A Landau-level droplet of six spin-polarized fermions at L = 49 with dipolar repulsion: bounds from smaller clusters

Six spin-polarized fermions in the plane are restricted to one Landau level, with orbitals of angular momentum 0, 1, 2, … and total angular momentum L = 49, which leaves 1,945 states. A pair of relative angular momentum m (odd) has the energy V_m = 2(2m − 3)!!/(2m)!!, which is 1/r³ in the lowest level, scaled. Bound the least interaction energy E.

Bounds are rounded outwards (lower ones down, upper ones up), the certificate's constant down, and the first term of each S(x) up. Gaps come from the printed numbers.

The energy is Σ V_m n_m, where n_m ≥ 0 is the mean number of pairs with that m, so conditions on the n_m bound it from below. The m of the 15 pairs sum to 6/2 times the part of L that isn't in the centre of mass, so Σ m n_m ≤ 6·49/2 = 147, a mean m ≤ 49/5. The optimum, on the convex hull of V_m, is n₉ = 9 and n₁₁ = 6, with V₉ = 715/32768 and V₁₁ ≈ 0.01602, so E ≥ 9·(715/32768) + 6·0.01602 → 0.29.

The guiding-centre structure factor at wave number √x is a mean square. Averaged over directions, that says S(x) = 3 exp(x/2) + Σ n_m L_m(x) ≥ 0, with Laguerre's L_m. With the first term rounded up, that optimum has S(0.4) ≈ 3.67 + 9·(−0.492) + 6·(−0.445) ≈ −3.4. Imposing it at 19 points up to x = 5 gives 0.51, at n₅ ≈ 6.36, n₇ ≈ 4.08 and n₁₉ ≈ 4.56 (rounded afterwards). The rounded certificate is V_m ≥ 0.1038 − 0.0052 m + 0.077 L_m(0.4) for m = 1, 3, …, 49, so E ≥ 15·0.1038 − 0.0052·147 − 0.077·3.67 ≥ 0.51.

Clusters give another bound. Let e_k(M) be the least energy of k particles with angular momentum M. Any k of the six have the same energy per pair as the whole, and a mean internal M ≤ 49(k − 1)/5, so the lower convex hull of e_k over all M ≤ 49 bounds that energy. Only M near the mean are listed, but the hull also takes in the others, bounded by diagonalization or by the hull for k − 1.
k = 3, mean M ≤ 98/5: for M = 15 to 24, e₃ ≥ 0.1009, 0.1009, 0.1009, 0.0739, 0.0739, 0.0739, 0.0571, 0.0571, 0.0571, 0.0459. The hull rests on M = 18 and 21, so E ≥ (15/3)·[(7/15)·0.0739 + (8/15)·0.0571] ≥ 0.32.
k = 4, mean M ≤ 147/5: for M = 25 to 34, e₄ ≥ 0.2782, 0.2098, 0.2098, 0.2064, 0.2064, 0.1618, 0.1618, 0.1592, 0.1592, 0.1303. The hull rests on M = 26 and 30, so E ≥ (15/6)·[(3/20)·0.2098 + (17/20)·0.1618] ≥ 0.42.

From above, the best single configuration, in the orbitals 1, 2, 10, 11, 12, 13, has n₁, n₃, …, n₁₅ ≈ 1.10, 3.37, 1.22, 1.54, 1.95, 1.80, 0.72, 0.44 and, from all its unrounded n_m, E ≤ 1.75. Diagonalization gives 0.003, 3.36, 2.27, 1.70, 1.48, 1.34, 1.19, 0.94 and E ≤ 0.70.
bound | largest matrix | E ≥ | gap/0.70 | time
pairs | 1 | 0.29 | 59% | –
pairs and S(x) | 1 | 0.51 | 27% | 20 ms
k = 3 | 48 | 0.32 | 54% | 20 ms
k = 4 | 441 | 0.42 | 40% | 0.2 s

For L = 46 to 51, the best of these methods, rerun at each L (reaching k = 5, 5, 5, 4, 4 and 4, with clusters capped at 1,600 states), put E in [0.62, 0.76], [0.60, 0.75], [0.58, 0.73], [0.51, 0.70], [0.49, 0.65], [0.47, 0.64].